The mixture A₄B₄ in a one-dimensional trap, with contact forces

Four bosons A of mass 2 and four bosons B of mass 3 move in ℝ, each with p²/2m + ½mx² (ħ = ω = 1). A pair at distance r has V = 0.1δ(r) for AA, V = −0.3δ(r) for AB and V = 0.1δ(r) for BB. E is the ground-state energy.

Bounds, including those on the pairs' levels, are rounded outwards (lower ones down, upper ones up). The gap and percentages come from the printed numbers.

The total mass is 8 + 12 = 20. Post's identity makes H − 1/2 a sum of pair terms ½wp² + ½kr² + V, with k = mm′/20 and w = (m + m′)²/(20mm′). For gδ(r) the lowest level is η√(wk), where 2Γ(¾ − η/2)/Γ(¼ − η/2) = −γ and γ = g/(w³k)^¼.
pair | number | k | w | √(wk) | γ | η | level ≥
AA | 6 | 1/5 | 1/5 | 0.2000 | 0.5000 | 0.7335 | 0.1467
AB | 16 | 3/10 | 5/24 | 0.2500 | −1.3145 | −0.7522 | −0.1881
BB | 6 | 9/20 | 1/5 | 0.3000 | 0.4082 | 0.6972 | 0.2091
So E ≥ 0.5 + 6 × 0.1467 − 16 × 0.1881 + 6 × 0.2091 = −0.3748.

The internal kinetic energy of A₄ and B₄ can be reshared, since any normalized mix of pᵢ − P/N, pⱼ − P′/N′ and two species' relative momentum is conjugate to r, with P and P′ their total momenta. A share s from N bosons of total mass M gives like pairs w = 4s/M, and n unlike pairs √w = Σ√(s(N − 1)²/Mn) + √((M + M′)²/20MM′n). A gives 0.1 (was 2/5) to AA and 0.9 (was 3/5) to AB; B gives 0.83 (was 2/5) to AB and 0.17 (was 3/5) to BB (20 ms to optimize).
pair | w, rounded down | √(wk) | γ | η | level ≥
AA | 0.1 × 1/2 ≥ 0.050000 | 0.1000 | 1.414 | 0.9874 | 0.0987
AB | [√(0.9 × 9/128) + √(0.83 × 3/64) + √(5/384)]² ≥ 0.31687 | 0.3083 | −0.9598 | −0.2957 | −0.0912
BB | 0.17 × 1/3 ≥ 0.056666 | 0.1597 | 1.0512 | 0.9060 | 0.1446
Now E ≥ 0.5 + 6 × 0.0987 − 16 × 0.0912 + 6 × 0.1446 = 0.5006.

From above take exp(−½Σar²), with a = 0.17 for AA, 0.58 for AB and 0.39 for BB. A pair has ⟨r²⟩ = (1/2)R and ⟨δ⟩ = 1/√(πR), where R is its resistance in a network of conductances a. Modes within A have stiffness 4 × 0.17 + 4 × 0.58 = 3 and within B have stiffness 4 × 0.58 + 4 × 0.39 = 3.88. Energies are rounded up.
pair | R | (1/4)a(1/m + 1/m′) | (1/4)kR | ⟨V⟩ | all such pairs
AA | 2/3 ≈ 0.6667 | 0.0425 | 0.0334 | 0.0691 | 0.8700
AB | (3/4)/3 + (3/4)/3.88 + 1/9.280 ≈ 0.55106 | 0.1209 | 0.0414 | −0.2280 | −1.0512
BB | 2/3.88 ≈ 0.5155 | 0.0650 | 0.0580 | 0.0786 | 1.2096
With the centre of mass, E ≤ 1.5284.

So 0.5006 ≤ E ≤ 1.5284. The gap 1.0278 is 23% of the trial state's Σ|⟨V⟩| = 4.53, and resharing closed 46% of Post's. Gaussians of the unrounded widths overshoot the reshared levels by totals of 0.1353 for AA, 0.7737 for AB and 0.1169 for BB, leaving 0.0019 for the trial state's extra kinetic energy and rounding. Attraction wins, as E is below the free 4. Without the trap this state has internal energy −0.182 or less, so some of the atoms bind by themselves.

Changing only AB gives:
V for AB | A's share to AB | Post | reshared | upper
0.3δ(r) | 0.68 | 6.502 | 6.515 | 7.312
−0.15δ(r) | 0.81 | 2.703 | 2.879 | 3.230
−0.6δ(r) | 0.964 | −11.050 | −6.520 | −2.810